The vertical singlet–triplet gap of 2-nitrophenol, by partitioning

2-Nitrophenol, C₆H₅NO₃, has the SMILES Oc1ccccc1[N+](=O)[O-], whose order numbers its heavy atoms. It is held planar, with these (y, z) in Å: O1 (2.25, 0.74), C2 (1.08, 0.10), C3 (1.09, −1.31), C4 (−0.09, −2.03), C5 (−1.34, −1.38), C6 (−1.38, 0), C7 (−0.19, 0.74), N8 (−0.28, 2.19), O9 (0.78, 2.85), O10 (−1.39, 2.71), H on O1 (2.05, 1.70). The other hydrogens lie on the outer bisectors, with C–H = 1.09 Å. Ĥ is the Coulomb Hamiltonian of 8 of its 12 valence π electrons (64 electrons in all are frozen) in 8 orbitals: π₃² π₄² π₅² π₆² of Hartree–Fock (RHF) in 6-31G, and the 4 virtual π combinations closest to the STO-3G space. Its rounded integrals define a finite-basis problem, not the continuum one. Energies are in mEh, with totals counted from E(RHF) = −508.797 Eh. The Fock levels are π₃ −517 (23% on O1), π₄ −469 (52% on O9), π₅ −392 (30% on C7), π₆ −350 (30% on C5), π₇ 66 (32% on N8), π₈ 198 (28% on C2), π₉ 207 (28% on C4) and π₁₀ 413 (18% each on C4 and C5). Percentages are uncertified weights of orbitals on atoms and, below, of vectors in excitations i → a of the RHF determinant (only the largest are listed). The active orbitals are then relaxed to minimize the mean energy of the two states below (CASSCF), and keep their names.

Bound G = E(triplet) − E(singlet) between the lowest states of each spin in these orbitals (labels in Cs), from growing sets of perturbatively selected configurations. Bounds are rounded outwards. Widths are taken from the printed bounds; other table entries, intermediate steps and diagnostics use unrounded values.

As an exception, the bounds on G come from the printed bounds on the two energies. The Ritz bound U is rounded up.

Each set starts from the heaviest configuration in its spin's lowest state, as found by an untimed diagonalization. The kept configurations give a Ritz bound U, with residual r. Replacing Ĥ's block among the others by anything smaller gives a lower bound, as a small Schur complement. Two choices are a flat floor q, and a scaled diagonal U + κ(D − U), with D each configuration's mean energy. The best q and κ are found from that whole block, and proved by Cholesky factorizations. For small r, the scaled bound is usually about U − e₂/κ, where e₂ = Σr²/(D − U) is the second-order correction.

The singlet (1764 ¹A′ states) starts from RHF's occupations. Its largest second-order terms are 21.3 (π₄² → π₇²), 9.09 (π₅ π₆ → π₈ π₉) and 8.78 (π₆² → π₈²). With a residual norm of 255.41 and q = 89, the flat bound is 46.84 − √(42.16² + 255.41²) ≈ −212.1.
kept | ms | U | ‖r‖ | q | flat bound | e₂ | κ | scaled bound | state that limits κ
1 | 1400 | 4.7 | 255 | 89 | −212.1 | 88.0 | 0.18 | −190.8 | 28% π₆ → π₇
6 | 1600 | −37.3 | 212 | 92 | −205.1 | 47.5 | 0.24 | −168.1 | 21% π₆ → π₇
28 | 1600 | −71.8 | 146 | 144 | −166.9 | 18.6 | 0.32 | −131.2 | 27% π₅ → π₈
107 | 1700 | −89.1 | 83.9 | 207 | −121.3 | 4.72 | 0.43 | −101.9 | 26% π₄ π₅ → π₇ π₈
312 | 1800 | −93.4 | 46.9 | 416 | −98.7 | 1.31 | 0.47 | −96.6 | 3.0% π₃ π₄ π₆ → π₇ π₉ π₁₀
794 | 3400 | −94.78 | 19.0 | 532 | −95.45 | 0.183 | 0.59 | −95.13 | 4.6% π₃² π₄ → π₈ π₉²
With 312 kept, the scaled bound is 1.6 under the uncertified −94.991, and the flat one 3.7. Plain U − e₂ is no bound: with 1 kept it gives −83.3, above that −94.991.

The triplet (2352 ³A′ states) starts from π₄ → π₇. Left outside is a state that is 32% π₆ → π₈, too low for a useful κ. With a residual norm of 249.39 and q = 56, the flat bound is 95.57 − √(39.57² + 249.39²) ≈ −157.0.
kept | ms | U | ‖r‖ | q | flat bound | e₂ | κ | scaled bound | state that limits κ
1 | 2600 | 135.2 | 249 | 56 | −157.0 | – | – | – | 32% π₆ → π₈
7 | 1800 | 88.8 | 213 | 75 | −135.8 | – | – | – | 69% π₆ → π₈
37 | 3900 | 57.8 | 167 | 76 | −125.0 | 32.5 | 0.06 | −101.3 | 68% π₆ → π₈
133 | 3000 | 33.3 | 104 | 78 | −104.8 | 9.07 | 0.14 | −62.7 | 64% π₆ → π₈
400 | 2700 | 25.7 | 62.9 | 100 | −110.6 | 2.91 | 0.22 | −49.7 | 65% π₆ → π₈
1058 | 7300 | 22.5 | 23.6 | 244 | −57.2 | 0.346 | 0.50 | 19.2 | 6.1% π₃ π₆ → π₈²
With 400 kept, the scaled bound is 72 under the uncertified 22.081, and the flat one 130. Plain U − e₂ is no bound: with 37 kept it gives 25.3, above that 22.081. The estimate e₂/κ = 0.69 fails in the last row, whose scaled bound is 3.3 below U. Ignoring the signs outside the kept 400, as Gershgorin's discs do, would cut κ from 0.22 to −1.16.

Row by row, with the better lower bound, G lies in [−161.7, 326.0], [−98.5, 256.9], [−29.5, 189.0], [26.4, 135.2], [43.7, 122.3] and [113.98, 117.63]. The last is [3.101, 3.201] eV, with a width of 3.1% of the uncertified |G| = 117.1 mEh. In this space the singlet is lower, as row 4 is the first to show.